The monomer–dimer gas on a three-dimensional net with coordination 2, 3, 4 and 5

The infinite net has sites A, B, C and D in each cell (r₁,r₂,r₃). The bonds are A–B, A–C, A–D(0,0,−1), B–D, C–D, C–D(−1,0,0), C–D(0,1,0) and their translates, where a bare letter means cell 0. Dimers cover bonds, no two sharing a site, with activity z = 1. Bound the pressure p = lim (ln Z)/N per site.

Bounds are rounded outwards (lower ones down, upper ones up). Gaps and percentages come from the printed numbers.

By Heilmann–Lieb the matching polynomial's roots are real, with squares x ≤ 4(5 − 1) = 16. So p is the mean of g(x) = ½ ln(1 + x), whose derivatives alternate in sign. By Godsil, ⟨xᵏ⟩ counts closed walks of length 2k on the tree of self-avoiding paths.

From A, the paths of 1, 2, … steps number 3, 8, 26, 68, 182, and the closed walks of 2, 4, … steps 3, 3² + 1 + 3 + 4 = 17, 3³ + 2×3×8 + 1² + 3² + 4² + 26 = 127, then 1085 and 9979.
From B, the paths of 1, 2, … steps number 2, 6, 18, 54, 142, and the closed walks of 2, 4, … steps 2, 2² + 2 + 4 = 10, 2³ + 2×2×6 + 2² + 4² + 18 = 70, then 574 and 5136.
From C, the paths of 1, 2, … steps number 4, 14, 32, 90, 240, and the closed walks of 2, 4, … steps 4, 4² + 2 + 3×4 = 30, 4³ + 2×4×14 + 2² + 3×4² + 32 = 260, then 2408 and 23226.
From D, the paths of 1, 2, … steps number 5, 12, 36, 90, 244, and the closed walks of 2, 4, … steps 5, 5² + 2 + 1 + 3×3 = 37, 5³ + 2×5×12 + 2² + 1² + 3×3² + 36 = 313, then 2851 and 27213.
With one ring of 4 bonds per cell, the mean first departs from that on the tree of all non-reversing paths at k = 4: 3463/2 − 8×1/4 = 3459/2.

For k = 0, 1, …, the moments mₖ = ⟨xᵏ⟩ begin 1, 7/2, 47/2, 385/2, 3459/2, 32777/2, 321587/2, 3233797/2. The means of (16 − x)xᵏ begin 25/2, 65/2, 367/2, 2701/2, 22567/2, 202845/2.

A Gauss, Radau or Lobatto rule replaces the spectrum by a few weighted nodes with the same moments up to order K, fixing none, one or both ends of x's range as nodes. The others are the roots of a polynomial that is orthogonal under the weight which vanishes at those ends. The rule integrates a Hermite interpolant of g, whose remainder has one sign, so rules with a node at 0 give lower bounds and the others upper bounds.
K = 1: Lobatto gives (25/32) g(0) + (7/32) g(16), so p ≥ 0.309.
   Gauss gives g(7/2), so p ≤ 0.753.
K = 2: Radau gives (45/94) g(0) + (49/94) g(47/7), so p ≥ 0.532.
   Radau gives (125/134) g(13/5) + (9/134) g(16) ≈ 0.5975 + 0.0951, so p ≤ 0.693.
K = 3: Lobatto gives 0.4215 g(0) + 0.5559 g(367/65) + 0.02257 g(16) ≈ 0 + 0.526 + 0.032, so p ≥ 0.558.
   Gauss, from the roots of 5x² − 49x + 54, gives 0.6926 g((49 − √1321)/10) + 0.3074 g((49 + √1321)/10) ≈ 0.283 + 0.347, so p ≤ 0.630.
K = 4: Radau, from the roots of 243x² − 3059x + 7174, gives 0.3036 g(0) + 0.4872 g(3.117) + 0.2092 g(9.471) ≈ 0 + 0.3447 + 0.2457, so p ≥ 0.590.
   Radau, from the roots of 225x² − 1985x + 1858, gives 0.6449 g(1.064) + 0.34793 g(7.758) + (9/1259) g(16) ≈ 0.2337 + 0.3775 + 0.0101, so p ≤ 0.622.
K = 5: Lobatto, from the roots of 10219x² − 118897x + 246672, gives 0.27730 g(0) + 0.47708 g(2.702) + 0.24325 g(8.933) + 0.0023708 g(16) ≈ 0 + 0.312 + 0.279 + 0.003, so p ≥ 0.594.
   Gauss, from the roots of 1089x³ − 17082x² + 65207x − 36430, gives 0.5165 g(0.6719) + 0.3347 g(4.945) + 0.1488 g(10.07) ≈ 0.133 + 0.298 + 0.179, so p ≤ 0.610.
K = 6: Radau, from the roots of 18215x³ − 336958x² + 1735689x − 2122034, gives 0.2164 g(0) + 0.4192 g(1.776) + 0.25232 g(6.2811) + 0.11211 g(10.441) ≈ 0 + 0.21400 + 0.25046 + 0.13662, so p ≥ 0.6010.
   Radau, from the roots of 547217x³ − 8061746x² + 28162111x − 13996382, gives 0.4862 g(0.5939) + 0.3379 g(4.441) + 0.1752 g(9.697) + 0.0007477 g(16) ≈ 0.1133 + 0.2862 + 0.2076 + 0.0011, so p ≤ 0.6082.

Gaps are relative to the last row's midpoint, p ≈ 0.604, and some odd K are skipped.
K | p ≥ | p ≤ | gap/p
6 | 0.6010 | 0.6082 | 1.2%
7 | 0.6020 | 0.6056 | 0.60%
8 | 0.6034 | 0.6052 | 0.30%
10 | 0.60393 | 0.60440 | 0.078%
12 | 0.60407 | 0.60420 | 0.022%
14 | 0.604115 | 0.604149 | 0.0056%
15 | 0.604119 | 0.604137 | 0.0030%
These rules and 15 exact moments took 1 s. The Mayer series begins 7/4 − 47/8 + 385/12 − 3459/16 ≈ −188.2, with growing terms. At K = 8, knowing only x ≤ 32 gives p ≤ 0.6054, and having no ceiling p ≤ 0.6056, which multiply the gap by 1.1 and 1.2.

The covered share of the sites is ρ = ⟨zx/(1 + zx)⟩. Its derivatives in x alternate too, and the rules without the top node are Padé approximants. These are the first few.
ρ ≤ 7z/(2 + 7z) ≤ 0.7778
ρ ≥ 49z/(14 + 94z) ≥ 0.4537
ρ ≤ (35z + 108z²)/(10 + 98z + 108z²) ≤ 0.6621
ρ ≥ (1701z + 9992z²)/(486 + 6118z + 14348z²) ≥ 0.5580
ρ ≤ (7623z + 68391z² + 72860z³)/(2178 + 34164z + 130414z² + 72860z³) ≤ 0.6214
K = 15 gives 0.60086 ≤ ρ ≤ 0.60103. The Bethe approximation, which ignores rings, gives p ≈ 0.60326, and that lies 0.14% of p below the lower bound.